Barta's bound for the XY model on a 12-site fragment of the face-centred cubic lattice

For 12 spins 1/2, H = Σ (−SᵢˣSⱼˣ − SᵢʸSⱼʸ) over 24 bonds: 1–2, 1–3, 1–4, 1–5, 2–3, 2–4, 2–6, 3–5, 3–6, 3–7, 4–5, 4–6, 4–8, 5–6, 5–7, 5–8, 6–7, 6–8, 7–9, 7–11, 8–10, 8–12, 9–11, 10–12. Bound the lowest energy E with total Sᶻ = 0, and the step from E to the lowest energy with Sᶻ = 1.

Bounds are rounded outwards (lower ones down, upper ones up) unless marked “about”, and the stars' minima are rounded down. Errors and the step's range come from the printed bounds.

Every exchange element is −1/2, though the graph has odd loops, so E ≥ min Hψ/ψ for any ψ > 0 on the 924 configurations with 6 spins down. If a counts antiparallel bonds, ψ = 1 has Hψ/ψ = −0.5a. As a is at most 16 and averages 24×2×6×6/(12×11) = 144/11, −8 ≤ E ≤ −6.545.

Take ψ = tᵃ with t = 1.09. Exchanging an antiparallel bond's spins adds −½t^(the change in a) to the diagonal energy. The worst configuration at each a:
a | configurations | down spins of the worst | Hψ/ψ
16 | 84 | {2,4,5,7,9,10} | −½(4 + 8t⁻¹ + 4t⁻²) ≥ −7.354
15 | 184 | {1,3,5,6,9,10} | −½(4t + 4 + 4t⁻¹ + t⁻² + 2t⁻³) ≥ −7.208
14 | 164 | {1,4,5,7,9,10} | −½(2t² + 6t + 4 + 2t⁻¹) ≥ −7.376
13 | 144 | {1,4,5,7,8,9} | −½(2t³ + 2t² + 4t + 2 + 3t⁻¹) ≥ −7.040
12 | 144 | {1,3,5,7,9,10} | −½(6t³ + 2t² + 2t + 2) ≥ −7.164
11 | 104 | {4…9} | −½(2t⁴ + 6t³ + t² + t + 1) ≥ −6.936
10 | 70 | {3…8} | −½(2t⁴ + 4t³ + 4t) ≥ −6.182
9 | 16 | {1,3…7} | −½(t⁵ + 3t³ + t² + t + 2 + t⁻¹) ≥ −5.310
8 | 12 | {1,3,5,7,9,11} | −½(2t⁵ + 4t³ + 2t²) ≥ −5.317
6 | 2 | {1…6} | −½(2t⁴ + 4t³) ≥ −4.002
So E ≥ −7.376. Raising t worsens the row a = 14, and lowering it a = 16. Numerically, those values of a hold 22% and 20% of the true state's weight.

For comparison, a star of d bonds with Sᶻ = m has its lowest level at −Δ/4 − ½√((d+1)²/4 + (Δ² − 1)m²) if |m| ≤ (d − 1)/2, where Δ = 0 is the zz coupling. Its polarized states, at Δd/4, lie higher. H is half the sum of the stars of 2, 4, 5 and 6 bonds around every site, with the minima −½√(1.5² − 1×0.5²), −½√(2.5² − 1×0.5²), −6/4 and −½√(3.5² − 1×0.5²), so E ≥ ½(−4×0.708 − 2×1.225 − 4×1.5 − 2×1.733) = −7.374.

The eigenvector certifies −6.93222 ≤ E ≤ −6.93221. Barta's and Rayleigh's bounds, each optimized, with parameters counted after symmetry and errors relative to that upper end:
  tᵃ (1 parameter): −7.367 (6.3%) and −6.810 (1.8%)
  a factor per bond (9 parameters): −7.129 (2.8%) and −6.9271 (0.074%)
  + pairs at distance 2 (15 parameters): −6.978 (0.66%) and −6.93202 (0.0027%)
  + all pairs (15 parameters): −6.978 (0.66%) and −6.93202 (0.0027%)
Rayleigh's best t is about 1.158, and at its unrounded value Barta's bound is about −8.2.

With 5 spins down, such functions give [−6.81, −6.75528]. So by them alone the step lies between −6.81 + 6.93202 = 0.12202 and −6.75528 + 6.978 = 0.22272. That sector's eigenvector certifies [−6.75553, −6.75552], and the two eigenvectors narrow the difference to [0.17668, 0.1767].